Exact dimer ground states of a spin-½ chain with one dimer per cell

Each cell n ∈ ℤ has spins aₙ and bₙ of length ½ (ħ = 1), in that order. With Tₙ = aₙ + bₙ,

H = D + λV, D = Σₙ 0.5 Tₙ², V = Σₙ [bₙ·Tₙ₊₁ + aₙ₊₁·Tₙ + 2 aₙ₊₂·Tₙ].

Singlets on these dimers have energy 0. Bracket the range −λ₋ ≤ λ ≤ λ₊ in which no state is lower.

Bounds are rounded outwards (lower ones down, upper ones up). Percentages come from the printed bounds.

If C is a spin, or a sum of spins, outside a dimer of total spin T, and has length at most ℓ, then −r T²/2 ≤ C·T ≤ ℓ T²/2, with r = 1 for ℓ = ½ and ℓ + 1 otherwise, the triplet being the worst case. H ≥ 0 as long as each dimer's term in D pays for its terms in λV.

For λ > 0, the terms of V, grouped by dimer, obey (bₙ₋₁ + aₙ₊₁ + aₙ₊₂)·Tₙ + aₙ₊₂·Tₙ ≥ −(5/2 + 1) Tₙ²/2, so λ₊ ≥ 2/7. H is also the sum of the translates of

0.23 T₁² + 0.1 T₂² + 0.17 T₃² + λ[0.36 b₁·T₂ + 0.64 b₂·T₃ + 0.18 a₂·T₁ + 0.82 a₃·T₂ + 2 a₃·T₁],

which on a₁…b₃ first turns negative at |λ| = 0.3092 for total spin 0, 0.3094 for 1 and 0.4182 for 2 (and no sooner for any other), so λ₊ ≥ 0.309.

Any state with ⟨λV⟩ < 0 wins once |λ| > ⟨D⟩/|⟨V⟩|. Trial states that gained little or nothing are left out. As a product state that repeats every cell, couple b₁ with a₂ to a singlet, so that ⟨b₁·a₂⟩ = −3/4. Per cell this has ⟨D⟩ = 3/4 and ⟨V⟩ = −3/2, so λ₊ ≤ 1/2. The best state of a finite run, with singlets elsewhere, gives λ₊ ≤ 0.4974 on a₁…b₄ (total spin 1), 0.4575 on a₁…b₅ (1) and 0.4342 on a₁…b₆ (1). Matrix-product states of bond dimension χ give λ₊ ≤ 0.5322/1.3576 ≤ 0.3921 (χ = 4), 0.4944/1.3382 ≤ 0.3695 (χ = 8) and 0.4728/1.2917 ≤ 0.3661 (χ = 16). The shares printed above for a₁…b₃ are rounded, so its optimized bound below is higher. Sharing each term among its copies in a cluster, equally or optimally, gives these lower bounds on λ₊:

best cluster tried of each length | equal shares | optimized | short of 0.3661 by | time
a₁…a₃ | 0.239 | 0.292 | 20% | 0.03 s
a₁…b₃ | 0.243 | 0.310 | 15% | 0.03 s
a₁…a₄ | 0.273 | 0.324 | 11% | 0.04 s
a₁…b₄ | 0.295 | 0.327 | 11% | 0.06 s
a₁…a₅ | 0.296 | 0.340 | 7.1% | 0.1 s
a₁…b₅ | 0.306 | 0.344 | 6.0% | 0.3 s
a₁…a₆ | 0.3089 | 0.350 | 4.4% | 0.9 s
a₁…b₆ | 0.317 | 0.352 | 3.9% | 5 s

So 0.352 ≤ λ₊ ≤ 0.3661. The lower bound comes from the row a₁…b₆, and the upper from the state with χ = 16, by separate certificates that are not printed.

For λ < 0, the terms of −V, grouped by dimer, obey −(bₙ₋₁ + aₙ₊₁ + aₙ₊₂)·Tₙ − aₙ₊₂·Tₙ ≥ −(3/2 + 1/2) Tₙ²/2, so λ₋ ≥ 1/2.

As a product state that repeats every cell, point a₁, b₁ up. Per cell this has ⟨D⟩ = 1 and ⟨V⟩ = 2, so λ₋ ≤ 1/2. So λ₋ = 1/2 exactly.